Ground-state energy of a 4:1:2 mixture of parallel dipoles with Z = 1, 6 and 20 in 2 dimensions

Classical parallel dipoles of the species P, Q and R, with moments Z = 1, 6 and 20, fill a plane in the proportions 4:1:2. The pair energy is Z_i Z_j/r³. The dipoles are normal to the plane, and there is one per unit area on average. Bound E₀, the infimum of the energy per formula unit P₄QR₂ over all periodic arrangements, with any cell.

Bounds are rounded outwards (lower ones down, upper ones up). Gaps and other differences come from the printed bounds.

Write 1/r³ = (2/√π) ∫ √τ exp(−τr²) dτ. Each Gaussian is nonnegative and so is its transform, so it contributes at least the larger of 0 and ½[(2500/7)π/τ − 840], from the mean density and ΣZ² = 840. They cross at τ = (125/294)π. Integrating gives Onsager's smearing bound, E₀ ≥ (4π/3) × 840 × (125/294)^(3/2) ≥ 975.

A crystal with the energy ε per particle at density 1 has ερ^(3/2) at density ρ. Coexisting crystals at equal pressure then have the mean energy ⟨ε^(2/5)⟩^(5/2), so the table gives ε^(2/5). It has the pure crystals and the best compounds tried (overall or for this composition), whose free parameters are tuned within a range.
formula | structure type | if unmixed | change | value, at most
P | triangular | – | – | 1.816362
Q | triangular | – | – | 7.615937
R | triangular | – | – | 19.953834
P₂Q | double rows (b/a = 2.54) | 3.749554 | −0.055 | 3.694298
P₂R | double rows (b/a = 2) | 7.862186 | −0.18 | 7.685229
P₂R | centred honeycomb | 7.862186 | −0.18 | 7.685262
P₃R | centred kagome | 6.350730 | −0.12 | 6.229246
P₄Q | squares in squares | 2.976277 | −0.046 | 2.930736
P₄R | squares in squares | 5.443856 | −0.18 | 5.267396
Q₄R | squares in squares | 10.083516 | −0.062 | 10.021593
P₆R | triangles in triangles | 4.407429 | −0.18 | 4.232272
The lowest combination with the right composition is (3/2) P₂R + (1/4) P₄R + (1/4) Q₄R, with E ≤ 1140.73. Here P₂R is c2mm with a = 1.734 and b/a = 2, P at (0, 0.307), R at (0, 0). Here P₄R is p4mm with a = 1.853, R at (0, 0), P at (0.271, 1/2). Here Q₄R is p4mm with a = 2.556, R at (0, 0), Q at (0.211, 1/2).

More generally, replace each pair energy by a smooth h_ij(r) that is no larger. If the matrix of Fourier transforms ĥ_ij(k) is positive semidefinite, the sum of h over all pairs and self-pairs is a sum of squares over k, so keeping k = 0 alone gives E₀ ≥ [Σ n_i n_j ĥ_ij(0)/7 − Σ n_i h_ii(0)]/2, where n = 4, 1, 2. A semidefinite program takes h_ij as a Gaussian-smoothed pair energy plus a polynomial in r² times a Gaussian, and interval arithmetic verifies it. Its dual is the relaxed optimum, a set of neighbour shells (uncertified, and counted only above 0.02 neighbours) that no crystal need have. The table has the nearest shell of the pairs with R. Gaps are relative to the size of the upper bound.
method | R around P | R around Q | R around R | lower bound | gap | seconds (per Gaussian width)
Gaussians | – | – | – | 975 | 15% | –
degree 3 | 2.98 at 1.14 | 11.9 at 1.61 | – | 1123.5 | 1.5% | 1.6
degree 7 | 2.8 at 1.10 | 4.06 at 1.41 | 2.98 at 1.80 | 1134.27 | 0.57% | 3.0
degree 15 | 2.79 at 1.10 | 4.04 at 1.40 | 2.45 at 1.77 | 1134.79 | 0.52% | 5.5
degree 25 | 2.79 at 1.10 | 4.04 at 1.40 | 2.44 at 1.77 | 1134.80 | 0.52% | 11
So 1134.80 ≤ E₀ ≤ 1140.73. For comparison, P₂R has 2 P around P at 0.95, 1 R around P at 1.06 and 2 R around R at 1.73; P₄R has 2 P around P at 0.60, 2 R around P at 1.05 and 4 R around R at 1.85; Q₄R has 2 Q around Q at 1.04, 2 R around Q at 1.39 and 4 R around R at 2.56.

Do the species mix? For one species with Z = 1 at density 1, the same method proves an energy ε of at least 4.4463725 per particle. By scaling, a fully separated state, whatever its crystals, has E ≥ 7[Σ n (Z²ε)^(2/5)/7]^(5/2) ≥ 1199.74, and the pure crystals above give E ≤ 1199.75. The combination above is lower, so mixing saves between 59.01 and 64.95 per formula unit.